Bounds on the pair-binding energy of an 11-site piece of the triangular lattice in the attractive Hubbard model

The sites, with one orbital each, lie on a triangular grid:

 1   2
   3   4   5
         6   7   8   9
              10  11

The 17 nearest-neighbour bonds are 1–2–…–9, 10–11, 1–3, 2–4, 4–6, 5–7, 7–10, 8–10, 8–11 and 9–11. The Hamiltonian is H = −t Σ hᵢⱼ + U Σ nᵢ↑nᵢ↓, where hᵢⱼ = Σσ (c†ᵢσ cⱼσ + h.c.) hops along a bond. Here t = 1 and U = −4, so energies are in units of t.

E(N) is the lowest energy of this finite lattice model with N electrons and any spin. We bound Δ = E(12) + E(10) − 2E(11).

Bounds are rounded outwards (lower ones down, upper ones up). Differences and percentages come from the printed numbers.

The one-electron levels are −3.257, −2.753, −1.870, −0.424, 0.287, 0.754, 1 (twice), 1.500, 1.602 and 2.161, so 11 free electrons leave an open shell, with one in the orbital at 0.754. Site by site, the frontier orbital is (0.45, −0.17, −0.17, −0.15, 0.23, 0.23, −0.25, −0.44, −0.15, 0.17, 0.56) at 0.754.

energy | N = 10 | N = 11 | N = 12 | second difference
free electrons | −16.034 | −15.280 | −14.526 | 0.000
least interaction energy | −20 | −20 | −24 | −4
best determinant found (upper bounds) | −26.982 | −27.895 | −30.095 | −1.287
Lanczos vector (upper bounds) | −28.469 | −29.298 | −31.548 | −1.421

The Lanczos vectors have spins 0, 1/2 and 0. To prove Δ < 0, a lower bound on E(11) must exceed the mean of its neighbours' upper bounds, −30.0085. For each N we minimize ⟨H⟩ over moments for which ⟨A†B⟩ is a positive semidefinite matrix and ⟨A†(Σnᵢ − N)⟩ = 0, averaging over the four permutations of the sites that preserve H, and verify the dual solution in interval arithmetic. For N = 11 every multiplet has a member with total Sᶻ = ½, so that is fixed too. Rung 0 draws A and B from 1, cᵢσ, nᵢ, nᵢ↑nᵢ↓, cᵢ↑cᵢ↓ and the spins Sᵢ, and each later rung adds a family, all together with adjoints, spin-rotated images and i ↔ j.

rung | added | most moments | seconds | E(10) ≥ | E(11) ≥ | E(12) ≥ | Δ ≥ | Δ ≤
0 | – | 515 | 0.4 | −36.035 | −35.280 | −38.526 | −15.965 | 10.543
1 | nᵢ↓cᵢ↑ on the 11 sites | 739 | 0.6 | −29.685 | −30.735 | −32.906 | −3.995 | 1.453
2 | c†ⱼ↓cᵢ↑cᵢ↓ on the 17 bonds | 1941 | 5.0 | −29.446 | −30.432 | −32.569 | −3.419 | 0.847
3 | nᵢcⱼ↑ on the 17 bonds | 3799 | 30 | −28.766 | −29.731 | −31.837 | −2.007 | −0.555

Rung 3 is the first to prove Δ < 0, so no chemical potential makes N = 11 the ground state. Moving one electron between two separate copies that hold 11 each lowers their total energy by 0.555 to 2.007. The last brackets on the three energies are 0.297, 0.433 and 0.289 wide, which makes that on Δ 1.452 wide, or 102% of the trial states' |Δ|.

Rung 2 gives these bounds when it is told less about the sector. With only the mean number fixed, it admits an equal mixture of 10 and 12 electrons, so no list of operators could prove Δ < 0.

rung 2 with | E(10) ≥ | E(11) ≥ | E(12) ≥ | Δ ≥ | Δ ≤
no condition on Sᶻ | −29.446 | −31.062 | −32.569 | −3.419 | 2.107
only ⟨Σnᵢ⟩ = N | −29.447 | −31.063 | −32.570 | −3.421 | 2.109

These are some of the last rung's uncertified moments, with the symmetry-averaged trial states' in brackets.

moment | N = 10 | N = 11 | N = 12
⟨n₁⟩ | 1.307 (1.414) | 1.497 (1.614) | 1.568 (1.627)
⟨n₂⟩ | 0.638 (0.608) | 0.710 (0.661) | 0.849 (0.787)
⟨n₄⟩ | 1.133 (1.205) | 1.132 (1.153) | 1.137 (1.119)
⟨n₅⟩ | 0.683 (0.686) | 0.742 (0.694) | 0.929 (0.933)
⟨n₇⟩ | 1.039 (0.956) | 1.171 (1.219) | 1.174 (1.183)
⟨n₈⟩ | 0.590 (0.547) | 0.684 (0.592) | 0.731 (0.699)
⟨n₉⟩ | 1.408 (1.471) | 1.436 (1.549) | 1.519 (1.586)
Σ⟨nᵢ↑nᵢ↓⟩ | 3.774 (3.727) | 4.161 (4.037) | 4.939 (4.901)

Around other electron numbers, rung 2 gives:

N | E(N) ≥ | E(N) ≤ | Δ ≥ | trial Δ | Δ ≤
7 | −22.803 | −22.158 | – | – | –
8 | −25.648 | −24.898 | 0.040 | 1.608 | 3.108
9 | −26.953 | −26.030 | −3.034 | −1.307 | 0.539
10 | −29.446 | −28.469 | −0.447 | 1.610 | 3.564
11 | −30.432 | −29.298 | −3.419 | −1.421 | 0.847
12 | −32.569 | −31.548 | −0.782 | 1.696 | 3.738
13 | −33.446 | −32.102 | −3.717 | −1.780 | 0.908
14 | −35.352 | −34.436 | −0.701 | 1.889 | 3.721
15 | −36.127 | −34.881 | – | – | –